When does the ion-sphere potential first bind in the d wave? Pointwise and averaged bounds

Take H = −∇² − g v(r) (ħ = 1, mass ½) in the continuum in three dimensions, with v(r) = 1/r − 3/2 + r²/2 for r < 1 and v = 0 beyond. Bound states with ℓ = 2 appear at g = g₁, g₂, …. Write the radial function at zero energy as r²f, and bound g₁ by iterating from f₀ = 1. Compare the start 1 − 5r²/7, and the case of ℓ = 3.

Bounds are rounded outwards (lower ones down, upper ones up), and Temple's parameter ρ is rounded down. Errors and gaps come from the printed numbers.

Let h = Gf be the bounded solution of −h″ − 6h′/r = v f on r ≤ 1 with h′(1) = −5h(1), which joins on to the radial function 1/r³ outside. G has a positive kernel and eigenvalues 1/gⱼ, so g₁ lies between the extremes of f/Gf for any positive f (Collatz–Wielandt). Put fₙ₊₁ = Gfₙ.

v f₀ = 1/r − 3/2 + r²/2
f₁ = 3/40 − r/6 + 3r²/28 − r⁴/72
f₀/f₁ has its minimum 1/(3/40) = 40/3 ≈ 13.333 at r = 0, and has its maximum 1/(1/630) = 630 at r = 1. Indeed f₀ − (40/3)f₁ = 5r(84 − 54r + 7r³)/189 ≥ 0.
v f₁ = 3/(40r) − 67/240 + 5r/14 − 69r²/560 − 7r³/72 + 25r⁴/336 − r⁶/144
f₂ = 127/40320 − r/80 + 67r²/3360 − 5r³/336 + 23r⁴/6720 + 7r⁵/3600 − 25r⁶/22176 + r⁸/14976
f₁/f₂ has its minimum (3/40)/(127/40320) = 3024/127 ≈ 23.811 at r = 0, and has its maximum (1/630)/(19/1201200) = 5720/57 ≈ 100.35 at r = 1. Then f₃ and f₄ are found in the same way, but not written out.

G is symmetric, so aᵢ₊ⱼ = ∫₀¹ r⁶ v fᵢ fⱼ dr depends only on i + j, and each aₖ/aₖ₊₁ is a Rayleigh quotient above g₁.
a₀ = 1/6 − 3/14 + 1/18 = 1/126 ≈ 0.007936508
a₁ = 1/80 − 67/1680 + 5/112 − 23/1680 − 7/720 + 25/3696 − 1/1872 = 19/240240 ≈ 0.00007908758, a₀/a₁ = 5720/57 ≈ 100.3509
a₂ = 3637/3087564480 ≈ 1.177951×10⁻⁶, a₁/a₂ = 244188/3637 ≈ 67.13995
a₃ ≈ 2.0457589×10⁻⁸, a₂/a₃ ≈ 57.58015
a₄ ≈ 3.8117389×10⁻¹⁰, a₃/a₄ ≈ 53.66996

Temple's inequality needs a number ρ ≤ g₂. Here Tr G = ∫₀¹ r v dr/5 = 3/40 = 0.075, so g₁ ≤ a₁/a₂ ≤ 67.14 gives g₂ ≥ 1/(3/40 − 1/67.14) ≥ 16.6, which is no use, being below g₁. Likewise Tr G² = 17/25200 ≈ 0.00067460 gives g₂ ≥ 46.9. Likewise Tr G³ = 15857/1513512000 ≈ 0.000010477 gives g₂ ≥ 51.8. With ρ = 51.8, g₁ ≥ (ρaₖ₊₁ − aₖ)/(ρaₖ₊₂ − aₖ₊₁) if the numerator is positive. The row for fₙ gives the extremes of fₙ₋₁/fₙ, and then Temple's lower and Rayleigh's upper bound from the unrounded moments up to a₂ₙ, each pair with its relative gap.

iterate | least ratio | greatest | gap/g₁ | Temple | Rayleigh | gap/g₁
f₁ | 13.3 | 630 | 1240% | none | 67.2 | open
f₂ | 23.8 | 100.4 | 154% | none | 53.7 | open
f₃ | 31.7 | 67.2 | 71% | none | 50.9 | open
f₄ | 37.6 | 57.6 | 40% | 41.8 | 50.06 | 17%

A validated node count gives 49.679 < g₁ < 49.680, and g₂ ≈ 85.48. Measured from the middle of that interval, the last step divided the least ratio's error by 1.5 and Rayleigh's by 3.2.

Starting instead from f₀ = 1 − 5r²/7:
v f₀ = 1/r − 3/2 − 5r/7 + 11r²/7 − 5r⁴/14
f₁ = 29/420 − r/6 + 3r²/28 + 5r³/168 − 11r⁴/252 + 5r⁶/924
f₀/f₁ has its minimum 1/(29/420) = 420/29 ≈ 14.483 at r = 0, and has its maximum (2/7)/(29/27720) = 7920/29 ≈ 273.10 at r = 1.
v f₁ = 29/(420r) − 227/840 + 5r/14 − 27r²/280 − 173r³/1008 + 5r⁴/42 + 25r⁵/1232 − 83r⁶/2772 + 5r⁸/1848
f₂ = 67/24255 − 29r/2520 + 227r²/11760 − 5r³/336 + 3r⁴/1120 + 173r⁵/50400 − 5r⁶/2772 − 25r⁷/103488 + 83r⁸/288288 − r¹⁰/55440
f₁/f₂ has its minimum (29/420)/(67/24255) = 6699/268 ≈ 24.996 at r = 0, and has its maximum (29/27720)/(397/33633600) = 105560/1191 ≈ 88.631 at r = 1.
a₀ = 1/6 − 3/14 − 5/28 + 37/126 + 5/98 − 145/1078 + 25/1274 = 907/252252 ≈ 0.003595611
a₁ = 13373/300179880 ≈ 0.00004454995, a₀/a₁ = 1079330/13373 ≈ 80.70964
a₂ ≈ 7.1488989×10⁻⁷, a₁/a₂ = 100618452/1614617 ≈ 62.31723
So a₁/a₂ gives g₁ ≤ 62.4, an error of 26% instead of 35%, and f₁/f₂ lies between 24.9 and 88.7, a gap of 128% instead of 154%.

For ℓ = 3, the radial function is r³f, −h″ − 8h′/r = v f with h′(1) = −7h(1), and aᵢ₊ⱼ = ∫₀¹ r⁸ v fᵢ fⱼ dr. From f₀ = 1:
v f₀ = 1/r − 3/2 + r²/2
f₁ = 3/56 − r/8 + r²/12 − r⁴/88
f₀/f₁ has its minimum 1/(3/56) = 56/3 ≈ 18.667 at r = 0, and has its maximum 1/(1/1848) = 1848 at r = 1. Indeed f₀ − (56/3)f₁ = 7r(33 − 22r + 3r³)/99 ≥ 0.
v f₁ = 3/(56r) − 23/112 + 13r/48 − 11r²/112 − 13r³/176 + 31r⁴/528 − r⁶/176
f₂ = 4843/3104640 − 3r/448 + 23r²/2016 − 13r³/1440 + r⁴/448 + 13r⁵/10560 − 31r⁶/41184 + r⁸/21120
f₁/f₂ has its minimum (3/56)/(4843/3104640) = 166320/4843 ≈ 34.342 at r = 0, and has its maximum (1/1848)/(23/10090080) = 5460/23 ≈ 237.39 at r = 1.
a₀ = 1/8 − 1/6 + 1/22 = 1/264 ≈ 0.003787879
a₁ = 3/448 − 23/1008 + 13/480 − 1/112 − 13/2112 + 31/6864 − 1/2640 = 23/1441440 ≈ 0.00001595627, a₀/a₁ = 5460/23 ≈ 237.3913
a₂ ≈ 1.114579×10⁻⁷, a₁/a₂ = 1193808/8339 ≈ 143.1596
a₃ ≈ 9.632322×10⁻¹⁰, a₂/a₃ ≈ 115.7124
a₄ ≈ 9.264099×10⁻¹², a₃/a₄ ≈ 103.9747
Tr G³ = 241/117717600 ≈ 2.0473×10⁻⁶ and g₁ ≤ a₁/a₂ ≤ 143.16 allow ρ = 83.6. That is too low for Temple's inequality at f₂, so the least value of f₁/f₂ and the quotient a₃/a₄ leave 34.3 ≤ g₁ ≤ 104.0.